Is there a bond in the 8kφ state of BH⁵⁺?

An electron in ℝ³ has H = −½Δ − 5/r_A − 1/r_B in atomic units, with A and B fixed R apart. In ξ = (r_A+r_B)/R and η = (r_B−r_A)/R, the level that becomes 8k in the united atom, 8kφ, has axial angular momentum m = 3, no node in ξ and 4 nodes in η. With its energy E(R), does W = E + 5/R have a well, or dip under its limit at infinite R?

Bounds are rounded outwards (lower ones down, upper ones up), with distances after "good to" rounded up. The percentage and the limit on t come from the printed numbers, and are rounded down.

4fφ, 5gφ, 6hφ, 7iφ and 8kφ never cross, so at large R they end at −25/32 (n = 4 on A), −1/2 (n = 5 on A), −25/72 (n = 6 on A), −25/98 (n = 7 on A) and −25/128 (n = 8 on A), 8kφ with parabolic numbers n₁ = 0, n₂ = 4. There W ≈ −25/128 + 4/R − 48/(5R²) − 1056/(25R³) (uncertified), which repels at long range through the charges 1 and 4 of the fragments.

With E = −2p²/R², 2r_Ar_B(H−E) is the sum of X = −∂(ξ²−1)∂ + 9/(ξ²−1) + p²(ξ²−1) − 6Rξ on ξ > 1 and Y = −∂(1−η²)∂ + 9/(1−η²) + p²(1−η²) − 4Rη on |η| < 1. X's lowest eigenvalue α and Y's fifth β grow with p and cancel at the level, so 8kφ lies above a trial energy exactly when α + β > 0 there. On Laguerre and Legendre series, X and Y are diagonal plus a sum of squares. Dropping the squares beyond a cut gives exact floors under α and β, and zeroing the coefficients beyond it gives ceilings. At R = 25, cuts at N Laguerre and L Legendre terms give:
N | L | W ≥ | W ≤ | above −25/128?
2 | 6 | −0.427 | 0.006 | undecided
2 | 8 | −0.222 | −0.021 | undecided
2 | 10 | −0.132 | −0.038 | yes
2 | 12 | −0.075 | −0.048 | yes
3 | 14 | −0.054 | −0.051 | yes
4 | 16 | −0.052 | −0.051 | yes

By the virial theorem the product RE falls as R grows, with slope −⟨−½Δ⟩. So a floor under E at R keeps W ≥ −25/128 inwards as far as (RE + 5)/(−25/128). From R = 120:
E(120) ≥ −0.205, so RW ≥ 120×(−0.205) + 5 = −19.6, good to 101.
E(101) ≥ −0.207, so RW ≥ 101×(−0.207) + 5 = −15.907, good to 82.
E(82) ≥ −0.21, so RW ≥ 82×(−0.21) + 5 = −12.22, good to 63.
E(63) ≥ −0.214, so RW ≥ 63×(−0.214) + 5 = −8.482, good to 44.
E(44) ≥ −0.224, so RW ≥ 44×(−0.224) + 5 = −4.856, good to 25.
E(25) ≥ −0.252, so RW ≥ 25×(−0.252) + 5 = −1.3, good to 7.
E(7) ≥ −0.286, so RW ≥ 7×(−0.286) + 5 = 2.998, which isn't negative.
These 7 steps (70 ms) prove W ≥ −25/128 for all R ≤ 120. They exclude neither a well above −25/128 nor one beyond 120. The 4/R alone would allow steps of 4/(25/128) ≈ 20.5; the first is 19, and the shortest but the last 18.

At R = 25, E ≤ −0.2513 lies at least 0.0559 under −25/128, which is at least 27.9% of the repulsion 5/25. Multiplying both charges by t and dividing R by t multiplies E by t² and the repulsion by t³, so 8kφ would dip under its limit for t < 0.279.